When does a Dirac level dive? Critical couplings of the softened and screened field (2 + r)/(2(r + 0.1)(1 + r))

In the continuum in three dimensions (ħ = c = 1, unit mass), the radial Dirac equations are G′ + κG/r = (1 + E − V)F and F′ − κF/r = (1 − E + V)G. Here V = −ζf, with f = (2 + r)/(2(r + 0.1)(1 + r)). For κ = −1, 1 and −2, bound the ζ at which the lowest level reaches the lower continuum, E = −1. Errors are relative to that ζ.

Bounds are rounded outwards (lower ones down, upper ones up). Errors come from the printed numbers.

At E = −1, eliminating F leaves the form ∫[(G′ + κG/r)²/(ζf) + (2 − ζf)G²] dr, which is positive until the level dives. Completing the square with any y(r) gives ζ ≥ inf L, where L = (2 + y′ − 2κy/r)/((1 + y²)f). Setting the form to zero for a trial G, with averages in G², gives ζ ≤ (1 + √(1 + PK))/P, with P = ⟨f⟩ and K = ⟨(G′/G + κ/r)²/f⟩. From a simple start, and with coefficients from convex optimization, each step adds the term that does best and can be rounded and proved in interval arithmetic, with near ties going to the shorter formula. A few of the others, picked by rank, are compared with it, using unrounded and uncertified optima. The tables give L at a few radii, the lower bound's error, and the time to round and prove it. Errors are measured from the middle of a validated node count's interval.

Take κ = −1.
1. With y = 0.8, L = (2 + 1.6/r)/(1.64f) ≥ 1.98, tightest at r ≈ 0.23.
2. Adding ln(1 + 5r) removes 95% of the error. That gain would be 97% as large with 1/(0.5 + r) and 55% with r e^(−10r). With y = 0.14 + 0.802 ln(1 + 5r), y′ + 2y/r = 0.28/r + 1.604 ln(1 + 5r)/r + 4.01/(1 + 5r) and L ≥ 2.406, tightest at r ≈ 0.11 and 0.53.
3. Adding e^(−20r) removes 64% of the error. That gain would be 94% as large with r e^(−10r) and 30% with 1/(0.01 + r). With y = 0.14 + 0.7882 ln(1 + 5r) − 0.12e^(−20r), y′ + 2y/r = 0.28/r + 0.7882(2 ln(1 + 5r)/r + 5/(1 + 5r)) + (2.4 − 0.24/r)e^(−20r) and L ≥ 2.4189, tightest at r ≈ 0.053, 0.14 and 0.40.
4. Adding r/√(0.25 + r²) removes 65% of the error. That gain would be 82% as large with r/(0.5 + r) and 31% with r/(0.05 + r). With y = 0.113 + 0.986 ln(1 + 5r) − 0.08e^(−20r) − 0.2857r/√(0.25 + r²), y′ + 2y/r = 0.226/r + 1.972 ln(1 + 5r)/r + 4.93/(1 + 5r) + (1.6 − 0.16/r)e^(−20r) − 0.5714(3 + 8r²)/(1 + 4r²)^(3/2) and L ≥ 2.4236, tightest at r ≈ 0.060, 0.30 and 0.76.
A node count gives 2.42614 < ζ < 2.42615.
step | L(0.04) | L(0.12) | L(0.26) | L(0.55) | L(1) | error | time
1 | 3.66 | 2.17 | 2.00 | 2.37 | 3.22 | 18% | 20 ms
2 | 2.593 | 2.407 | 2.419 | 2.407 | 2.449 | 0.83% | 70 ms
3 | 2.4205 | 2.4196 | 2.4204 | 2.4228 | 2.4784 | 0.30% | 0.2 s
4 | 2.4310 | 2.4268 | 2.4239 | 2.4244 | 2.4266 | 0.10% | 0.3 s
G = r e^(−4.4r) has P ≈ 2.47105 and K = ⟨4.4²/f⟩ ≈ 9.98600, so ζ ≤ 2.456 (1.2%). G = r^(3/2) e^(−6.7√r) has P ≈ 2.36172 and K = ⟨(0.5/r − 3.35/√r)²/f⟩ ≈ 9.08842, so ζ ≤ 2.4303 (0.17%).

Take κ = 1.
1. With y = −0.8, L = (2 + 1.6/r)/(1.64f) ≥ 1.98, tightest at r ≈ 0.23.
2. Adding 1/√r removes 91% of the error. That gain would be 95% as large with 1/(0.1 + r). With y = 0.8 − 0.747/√r, y′ − 2y/r = −1.6/r + 1.8675/r^(3/2) and L ≥ 2.741, tightest at r ≈ 0.095 and 0.40.
3. Adding r/√(0.04 + r²) removes 59% of the error. That gain would be 69% as large with √r. With y = 2 − 1.01/√r − 0.835r/√(0.04 + r²), y′ − 2y/r = −4/r + 2.525/r^(3/2) + 4.175(1 + 50r²)/(1 + 25r²)^(3/2) and L ≥ 2.784, tightest at r ≈ 0.052, 0.24 and 0.48.
A node count gives 2.81349 < ζ < 2.81350.
step | L(0.03) | L(0.1) | L(0.23) | L(0.48) | L(1) | error | time
1 | 4.45 | 2.30 | 1.99 | 2.25 | 3.22 | 30% | 20 ms
2 | 3.047 | 2.744 | 2.769 | 2.752 | 3.316 | 2.6% | 60 ms
3 | 2.844 | 2.808 | 2.786 | 2.785 | 3.037 | 1.0% | 0.2 s
G = r² e^(−6.1r) has P ≈ 1.95215 and K = ⟨(3/r − 6.1)²/f⟩ ≈ 10.7264, so ζ ≤ 2.912 (3.5%). G = r^(7/2) e^(−16r^(1/3)) has P ≈ 1.91472 and K = ⟨(4.5/r − 16/(3r^(2/3)))²/f⟩ ≈ 9.56391, so ζ ≤ 2.8175 (0.14%).

Take κ = −2.
1. With y = 0.9, L = (2 + 3.6/r)/(1.81f) ≥ 3.49, tightest at r ≈ 0.31.
2. Adding ln(1 + 5r) removes 97% of the error. That gain would be 96% as large with 1/(1 + r). With y = 0.15 + 0.7416 ln(1 + 5r), y′ + 4y/r = 0.6/r + 0.7416(4 ln(1 + 5r)/r + 5/(1 + 5r)) and L ≥ 3.889, tightest at r ≈ 0.16 and 0.54.
3. Adding e^(−2r) removes 60% of the error. That gain would be 88% as large with r/(1 + r²). With y = −0.43 + 1.046 ln(1 + 5r) + 0.5494e^(−2r), y′ + 4y/r = −1.72/r + 4.184 ln(1 + 5r)/r + 5.23/(1 + 5r) + 1.0988(2/r − 1)e^(−2r) and L ≥ 3.8951, tightest at r ≈ 0.15 and 0.45.
A node count gives 3.89924 < ζ < 3.89925.
step | L(0.08) | L(0.18) | L(0.33) | L(0.59) | L(1) | error | time
1 | 4.85 | 3.68 | 3.50 | 3.79 | 4.54 | 10% | 10 ms
2 | 3.969 | 3.890 | 3.895 | 3.890 | 3.927 | 0.26% | 80 ms
3 | 3.9431 | 3.8958 | 3.8965 | 3.8966 | 3.9028 | 0.11% | 0.2 s
G = r² e^(−6.6r) has P ≈ 2.08484 and K = ⟨6.6²/f⟩ ≈ 24.5138, so ζ ≤ 3.943 (1.1%). G = r⁴ e^(−18r^(1/3)) has P ≈ 1.88449 and K = ⟨(2/r − 6/r^(2/3))²/f⟩ ≈ 20.9150, so ζ ≤ 3.9041 (0.12%).

The local and trial bounds alone prove that κ = −1 dives before κ = 1, and prove that κ = 1 dives before κ = −2.